Building a superpotential for a potential that changes its power, one function at a time

In the continuum in three dimensions, H = −∇² + V(r) (ħ = 1, mass ½), with V(r) = 30r√(1 + r). Bound the lowest level E with ℓ = 0 and with ℓ = 1 by factorizing H. Errors are relative to the kinetic energy.

Bounds are rounded outwards (lower ones down, upper ones up). Errors come from the printed numbers, unless stated otherwise.

For ℓ = 0 and any φ(r), let A = d/dr − 1/r + φ. On reduced radial functions H = A†A + L, where L = V + φ′ + 2φ/r − φ², so E ≥ inf L (Barta), as A†A ≥ 0. If the solution of Au = 0 has a finite norm and energy, it gives the upper bound ⟨L⟩. Maximizing inf L is a convex problem. Of 32 candidate terms, each step adds the one that does best and can be rounded and proved in interval arithmetic, with near ties going to the shorter formula. A few of the others, picked by rank, are compared with it, using unrounded and uncertified optima. The tables give each step's bounds, L at a few radii, and the time to round and prove the lower bound. Errors are measured from the middle of the node count's interval.

1. Alone, r e^(−0.5r) leaves an error of 5.8%. Using r/√(0.25 + r²) instead would make it 3.2 times as large, and using √r instead would make it 3.9 times as large. With φ = 8.5r e^(−0.5r), L = 30r√(1 + r) + 25.5e^(−0.5r) − 4.25r e^(−0.5r) − 72.25r²e^(−r) ≥ 25.49, tightest at r ≈ 0 and 0.60.
2. Adding e^(−10r) removes 41% of the error. That gain would be 99% as large with r e^(−100r²), 91% with r/(0.01 + r²) and 72% with r/√(0.01 + r²). With φ = 8.2r e^(−0.5r) + 0.06e^(−10r), L = 30r√(1 + r) + 24.6e^(−0.5r) − 4.1r e^(−0.5r) − 67.24r²e^(−r) + 0.12e^(−10r)/r − 0.6e^(−10r) − 0.984r e^(−10.5r) − 0.0036e^(−20r) ≥ 25.72, tightest at r ≈ 0.11 and 0.48.
3. Adding r/√(0.25 + r²) removes 30% of the error. That gain would be 85% as large with r e^(−4r²), 30% with a constant and under 1% with 1/r. With φ = 9.5r e^(−0.5r) + 0.2e^(−10r) − 0.63r/√(0.25 + r²), φ′ = 4.75(2 − r)e^(−0.5r) − 2e^(−10r) − 1.26/(1 + 4r²)^(3/2) and L ≥ 25.82, tightest at r ≈ 0.16 and 0.58.
4. Adding r e^(−4r²) removes 70% of the error. That gain would be 98% as large with r/(0.25 + r²). The term e^(−10r) drops out. With φ = 19r e^(−0.5r) − 6.64r/√(0.25 + r²) + 3.13r e^(−4r²), φ′ = (19 − 9.5r)e^(−0.5r) − 13.28/(1 + 4r²)^(3/2) + 3.13(1 − 8r²)e^(−4r²) and L ≥ 25.983, tightest at r ≈ 0.15 and 0.52.
5. Adding r/(0.25 + r²) removes 69% of the error. That gain would be 72% as large with r/√(0.04 + r²). With φ = 18.5r e^(−0.5r) − 6.8r/√(0.25 + r²) + 1.9r e^(−4r²) + 0.5346r/(0.25 + r²), φ′ = 9.25(2 − r)e^(−0.5r) − 13.6/(1 + 4r²)^(3/2) + 1.9(1 − 8r²)e^(−4r²) − 2.1384(1 + 2r)(2r − 1)/(1 + 4r²)² and L ≥ 26.031, tightest at r ≈ 0.25 and 0.52.

A validated node count gives 26.0523 < E < 26.0524, with a kinetic energy near 9.62.
step | lower | error | upper | error | L(0.07) | L(0.24) | L(0.42) | L(0.65) | L(1) | time
1 | 25.49 | 5.8% | u ∉ L² | – | 26.18 | 26.46 | 25.86 | 25.54 | 28.74 | 30 ms
2 | 25.72 | 3.5% | u ∉ L² | – | 25.86 | 25.89 | 25.76 | 26.06 | 30.12 | 70 ms
3 | 25.82 | 2.4% | u ∉ L² | – | 27.07 | 25.93 | 25.97 | 25.88 | 28.57 | 0.1 s
4 | 25.983 | 0.72% | u ∉ L² | – | 26.120 | 26.063 | 26.036 | 26.061 | 26.047 | 0.2 s
5 | 26.031 | 0.22% | u ∉ L² | – | 26.377 | 26.032 | 26.040 | 26.043 | 26.149 | 0.2 s

Refitting without one term multiplies the final unrounded error by 21 (r e^(−0.5r)), 14 (r/√(0.25 + r²)), 3.5 (r e^(−4r²)) and 3.3 (r/(0.25 + r²)). At step 5 the dual optimum (uncertified), the lowest-energy distribution that these terms can't rule out, puts probabilities 0.405, 0.503 and 0.092 at r ≈ 0.242, 0.532 and 0.855. Its ⟨r⟩ ≈ 0.444 and ⟨V⟩ ≈ 16.4 compare with the true 0.444 and 16.4.

For ℓ = 1, L = V + φ′ + 4φ/r − φ².

1. Alone, r e^(−0.5r) leaves an error of 5.7%. Using r/√(1 + r²) instead would make it 1.8 times as large, and using √r instead would make it 2.4 times as large. With φ = 8r e^(−0.5r), L = 30r√(1 + r) + 40e^(−0.5r) − 4r e^(−0.5r) − 64r²e^(−r) ≥ 37.95, tightest at r ≈ 0.64.
2. Adding r e^(−r²) removes 93% of the error. That gain would be 98% as large with r/(1 + r²). With φ = 10.44r e^(−0.5r) − 2.453r e^(−r²), L = 30r√(1 + r) + 52.2e^(−0.5r) − 5.22r e^(−0.5r) − 108.9936r²e^(−r) − 12.265e^(−r²) + 4.906r²e^(−r²) + 51.21864r²e^(−r(0.5 + r)) − 6.017209r²e^(−2r²) ≥ 38.72, tightest at r ≈ 0.51 and 0.95.
3. Adding r/√(0.04 + r²) removes 38% of the error. That gain would be 91% as large with r e^(−r). With φ = 10.44r e^(−0.5r) − 2.3r e^(−r²) − 0.075r/√(0.04 + r²), φ′ = 5.22(2 − r)e^(−0.5r) + 2.3(2r² − 1)e^(−r²) − 0.375/(1 + 25r²)^(3/2) and L ≥ 38.743, tightest at r ≈ 0.48 and 0.89.

A validated node count gives 38.7803 < E < 38.7804, with a kinetic energy near 14.6.
step | lower | error | upper | error | L(0.2) | L(0.4) | L(0.61) | L(0.84) | L(1) | time
1 | 37.95 | 5.7% | u ∉ L² | – | 39.95 | 38.77 | 37.97 | 38.76 | 40.72 | 20 ms
2 | 38.72 | 0.41% | u ∉ L² | – | 39.254 | 38.773 | 38.738 | 38.742 | 38.732 | 70 ms
3 | 38.743 | 0.26% | u ∉ L² | – | 38.851 | 38.756 | 38.759 | 38.751 | 38.791 | 0.2 s

At step 3 the dual optimum (uncertified), the lowest-energy distribution that these terms can't rule out, puts probabilities 0.016, 0.608 and 0.376 at r ≈ 0.0416, 0.477 and 0.882. Its ⟨r⟩ ≈ 0.622 and ⟨V⟩ ≈ 24.2 compare with the true 0.622 and 24.2.